Bottom of the lowest band, from local energies, in a rectangular lattice with plane group p2gg

A particle in the infinite continuum has H = −∇² + V, where

V = −3 C₁ + 2 C₂ + 3 C₃
C₁ = cos x cos y
C₂ = cos 2y
C₃ = sin x sin 2y

The coordinates are the phases bᵢ·r of the cell's reciprocal basis, so ∇² = ∂x² + 0.5∂y², with energies in units of ħ²b₁²/2m. Reciprocal vectors G = (h, j) have integer entries, and |G|² = h² + 0.5j². Bound the least energy E₀, which is measured from V's mean.

Bounds are rounded outwards (lower ones down, upper ones up). Percentages come from the printed numbers.

Term by term V ≥ −(3×1 + 2×1 + 3×1) = −8, and subdividing the cell proves V ≥ v = −4.01. To improve on E₀ ≥ −4.01, write H = (∇ + ∇S)†·(∇ + ∇S) + ε, with S real and periodic. Here ε = V + ∇²S − |∇S|² is the local energy of exp(−S). The first term is nonnegative and annihilates exp(−S), so min ε ≤ E₀ ≤ max ε (Barta).

Build S from C₁, C₂ and C₃. Each symmetrized wave C below has −∇²C = tC, so its coefficient in ∇Cᵢ·∇Cⱼ is that in CᵢCⱼ times (tᵢ + tⱼ − t)/2.

wave | t | size at most
C₁ | 1.5 | 1
C₂ | 2 | 1
C₃ | 3 | 1
C₄ = cos 2x | 4 | 1
C₅ = sin 2x sin y | 4.5 | 1
C₆ = cos x cos 3y | 5.5 | 1
C₇ = cos 2x cos 2y | 6 | 1
C₈ = cos 4y | 8 | 1
C₉ = sin 2x sin 3y | 8.5 | 1
C₁₀ = sin x sin 4y | 9 | 1
C₁₁ = cos 2x cos 4y | 12 | 1

C₁² = 1/4 + (1/4) C₂ + (1/4) C₄ + (1/4) C₇, so |∇C₁|² = 3/8 + (1/8) C₂ − (1/8) C₄ − (3/8) C₇
C₁C₂ = (1/2) C₁ + (1/2) C₆, so ∇C₁·∇C₂ = (1/2) C₁ − (1/2) C₆
C₁C₃ = (1/4) C₅ + (1/4) C₉, so ∇C₁·∇C₃ = −(1/2) C₉
C₂² = 1/2 + (1/2) C₈, so |∇C₂|² = 1 − C₈
C₂C₃ = (1/2) C₁₀, so ∇C₂·∇C₃ = −C₁₀
C₃² = 1/4 − (1/4) C₄ − (1/4) C₈ + (1/4) C₁₁, so |∇C₃|² = 3/4 − (1/4) C₄ + (1/4) C₈ − (3/4) C₁₁

For S = s₁C₁ + s₂C₂ + s₃C₃, ε has mean −0.375 s₁² − s₂² − 0.75 s₃², and its terms include C₁ times −3 − 1.5 s₁ − s₁s₂, C₂ times 2 − 2 s₂ − 0.125 s₁² and C₃ times 3 − 3 s₃.

The coefficients −2, 1 and 1 would make ∇²S cancel V. Tuned for a term-by-term estimate, S = −0.63 C₁ + 0.28 C₂ + 0.56 C₃ gives
ε = −0.4624375 − 1.8786 C₁ + 1.3903875 C₂ + 1.32 C₃ + 0.1280125 C₄ − 0.1764 C₆ + 0.1488375 C₇ − 0.3528 C₉ + 0.3136 C₁₀ + 0.2352 C₁₁.
The waves add up to at most 5.944 in size, so E₀ ≥ −6.41, which is no better than v.

Tuned for the true minimum, S = −0.68 C₁ + 0.48 C₂ + 0.61 C₃ gives
ε = −0.682875 − 1.6536 C₁ + 0.9822 C₂ + 1.17 C₃ + 0.150825 C₄ − 0.3264 C₆ + 0.1734 C₇ + 0.137375 C₈ − 0.4148 C₉ + 0.5856 C₁₀ + 0.279075 C₁₁.
Subdivision proves −2.04 ≤ ε ≤ 3.1 everywhere.

Since min ε is concave in S, it can be maximized numerically, and then proved by subdivision. The listed waves join S in order of their terms' sizes in the last ε above. The shortfall is measured from the upper end of −1.56519 ≤ E₀ ≤ −1.56518, which Ritz's method and a Schur complement give in 462 fully symmetric functions (the ground state is positive, so it has that symmetry).

waves in S | rounded coefficients of C₁, C₂, C₃ | E₀ ≥ | relative shortfall | time
C₁, C₂ and C₃ | −0.69, 0.48, 0.61 | −2.025 | 29% | 20 ms
+ C₉, C₁₀ | −0.90, 0.55, 0.71 | −1.841 | 18% | 42 ms
+ C₆, C₇, C₁₁ | −0.74, 0.54, 0.77 | −1.796 | 15% | 71 ms
+ C₄, C₅, C₈ | −0.89, 0.59, 0.75 | −1.702 | 8.7% | 0.1 s
+ 11 more from the previous row's ε | −0.99, 0.64, 0.82 | −1.607 | 2.7% | 0.5 s
+ 22 more from the previous row's ε | −1.0, 0.67, 0.85 | −1.5727 | 0.48% | 5.5 s

Add one wave to C₁, C₂ and C₃ and optimize again, for six of the eight others. C₄ with a rounded coefficient of 0.023 gives E₀ ≥ −2.001 (removing 5.2% of the shortfall) and C₁₀ with 0.039 gives −1.918 (23%). C₆, C₇, C₉ and C₁₁ each remove little or nothing.

Second-order perturbation theory gives −3²×(1/4)/1.5 − 2²×(1/2)/2 − 3²×(1/4)/3 ≈ −3.250, which is provably too low, by about 108% of |E₀|.